Stretching zero-point energy of 2,3-dichloropropene

Consider the 8 bonds of 2,3-dichloropropene (SMILES C=C(Cl)CCl), with the dihedral C–C–C–Cl near 115°, leaving out all other motion: 1 is C–Cl (1.752 Å, a = 1.72 Å⁻¹); 2 is C–C (1.336 Å, a = 1.85 Å⁻¹); 3 is C–C (1.496 Å, a = 1.8 Å⁻¹); 4 is C–Cl (1.813 Å, a = 1.7 Å⁻¹); 5 is C–H (1.093 Å, a = 1.91 Å⁻¹); 6 is C–H (1.091 Å, a = 1.9 Å⁻¹); 7 is C–H (1.097 Å, a = 1.95 Å⁻¹); 8 is C–H (1.099 Å, a = 1.96 Å⁻¹). With Δrᵢ a bond's extension and aᵢ its Morse parameter, let xᵢ = aᵢΔrᵢ ∈ ℝ, pᵢ = −i∂/∂xᵢ and yᵢ = 1 − exp(−xᵢ). Wilson's kinetic matrix and B3LYP/def2-SVP force constants, rounded and without couplings under 0.4%, give symmetric matrices g and f. In cm⁻¹, H = p·gp + y·fy, with

p·gp = 5.58p₁² + 9.62p₂² + 9.1p₃² + 5.45p₄² + 66.1p₅² + 65.5p₆² + 68.9p₇² + 69.7p₈² − 4.6p₁p₂ − 3.6(p₁p₃ + p₇p₈) − 5.3p₂p₃ − 5p₂p₅ − 5.2p₂p₆ − 3.3p₃p₄ − 3.4p₃p₇ − 3.5p₃p₈ − 2.8p₄p₇ − 2.6p₄p₈ − 4.8p₅p₆,
y·fy = 30800y₁² + 71900y₂² + 37600y₃² + 26500y₄² + 38900y₅² + 39800y₆² + 35800y₇² + 35100y₈² + 7100y₁y₂ + 4500y₁y₃ + 340y₁y₄ + 4200y₂y₃ − 940y₂y₄ + 560y₂y₅ + 470(y₂y₆ + y₃y₇) + 5800y₃y₄ + 1200(y₃y₈ + y₄y₈) + 970y₄y₇.

Bound its lowest eigenvalue E. All claims are about this model, not about experiment.

Bounds, including any figure marked "at least", are rounded outwards (lower ones down, upper ones up); within lower bounds, ε and d·η/2 are rounded up, and the bonds' energies down. The percentages below come from the printed numbers.

Uncoupled, each bond would be a Morse oscillator with energy √(gᵢᵢfᵢᵢ) − gᵢᵢ/4, in all 413.170 + 829.267 + 582.669 + 378.670 + 1586.999 + 1598.215 + 1553.323 + 1546.695 = 8489.008. Since |2gᵢⱼpᵢpⱼ| ≤ ε(gᵢᵢpᵢ² + gⱼⱼpⱼ²) for ε = |gᵢⱼ|/√(gᵢᵢgⱼⱼ), and likewise for f, paying for the cross terms leaves the shares (0.433, 0.198, 0.09, 0.625, 0.863, 0.859, 0.833, 0.837) of the gᵢᵢ and (0.851, 0.861, 0.776, 0.855, 0.994, 0.995, 0.977, 0.963) of the fᵢᵢ. So E ≥ 251.04 + 342.91 + 154.38 + 276.95 + 1470.9 + 1478.62 + 1402.49 + 1389.66 = 6766.95, and with one quantum in bond 3 the next level is at least 7074.48.

Completing a square with any vector field F(x) gives p·gp ≥ div F − F·g⁻¹F. Take F = N(y − η) for a matrix N with diagonal d, so that div F = Σdᵢ(1 − yᵢ), and put η = f⁻¹d/2. What remains is a quadratic form, and

E ≥ tr N − d·η/2 whenever f − Nᵀg⁻¹N ⪰ 0.

For N = diag(228.7, 465.9, 295.2, 266.3, 1495.4, 1502.3, 1468.5, 1468.1) that matrix has the pivots 18500, 39700, 22600, 11800, 3860, 2410, 2580, 2.79, and E ≥ 7190.4 − 60.77. The choice N = √(gf) makes the matrix vanish. Its trace is half the sum of the harmonic frequencies 659.2, 761.2, 1134.4, 1679.6, 3092.8, 3168.1, 3175.7, 3277.5, which before their rounding is at least 8474.28. It has d = (387.87, 810.38, 558.00, 369.66, 1602.15, 1613.15, 1569.79, 1563.27) and η = (0.00525, 0.00509, 0.00591, 0.00549, 0.0206, 0.0202, 0.0218, 0.0221), whose unrounded values give d·η/2 ≤ 72.91.

From above, take the product of exp(−bᵢ(1 − mᵢ)xᵢ + bᵢyᵢ), with b = (74.29, 86.45, 64.28, 69.73, 24.26, 24.65, 22.79, 22.44) and means ⟨y⟩ = m = (0.00564, 0.00521, 0.00623, 0.00565, 0.0206, 0.0203, 0.0218, 0.0221). Its energy is 4208.28 (kinetic) + 4208.64 (variances) + 73.60 (m·fm). Ritz's method multiplies it by polynomials in y. Each distance below is to the best opposite bound, 8401.37 or 8401.71, relative to the anharmonic correction 72.91.

method | bound | distance | time
N diagonal | ≥ 7129.63 | 1740% | 50 ms
N on bonds that meet (32 entries) | ≥ 8375.6 | 36% | 60 ms
N full (64 entries) | ≥ 8401.37 | 0.47% | 30 ms
degree 0 (1 function) | ≤ 8490.6 | 122% | 50 ms
degree 2 (45 functions) | ≤ 8409.3 | 11% | 50 ms
degree 4 (495 functions) | ≤ 8402.36 | 1.4% | 80 ms
degree 6 (3003 functions) | ≤ 8401.71 | 0.47% | 200 ms

Temple's inequality cannot start, since 7074.48 is 1330 below the trial energy. So 8401.37 ≤ E ≤ 8401.71 for 2,3-dichloropropene, and the uncoupled value is too high by at least 87.

Forcing some entries of N to zero, and maximizing its trace again, shows what the 5 kinds of pair with the largest |NᵢⱼNⱼᵢ| are worth; the loss is the fall in the lower bound. Couplings are relative to the geometric mean of the diagonal, and the correlation of the y's is the Ritz state's.

pairs | bonds | in g | in f | correlation | loss
(2,3) | C–C, C–C | −0.283 | 0.040 | −0.166 | 180
(1,2) | C–Cl, C–C | −0.314 | 0.075 | −0.197 | 160
(1,3) | C–Cl, C–C | −0.253 | 0.066 | −0.181 | 110
(2,6) | C–C, C–H | −0.104 | 0.004 | −0.052 | 88
(2,5) | C–C, C–H | −0.099 | 0.005 | −0.051 | 81

For other masses, recalculate the full N, and the Ritz value at degree 6 with b and m adapted to the new g. A deuteron on bond 5 makes g₅₅ = 35.61 and 7979.81 ≤ E ≤ 7980.16. A deuteron on bond 6 makes g₆₆ = 35.33 and 7977.33 ≤ E ≤ 7977.68. A deuteron on bond 7 makes g₇₇ = 37.12 and 7989.36 ≤ E ≤ 7989.71. A deuteron on bond 8 makes g₈₈ = 37.6 and 7991.86 ≤ E ≤ 7992.21. In this model deuterium therefore prefers bond 6 (C–H), by at least 2.1 cm⁻¹.

Gaps and ratios use the printed bounds unless stated. Intermediate decimals and uncertified values are each rounded from full precision. The final lower bound is that of the full N, kept to eight decimals.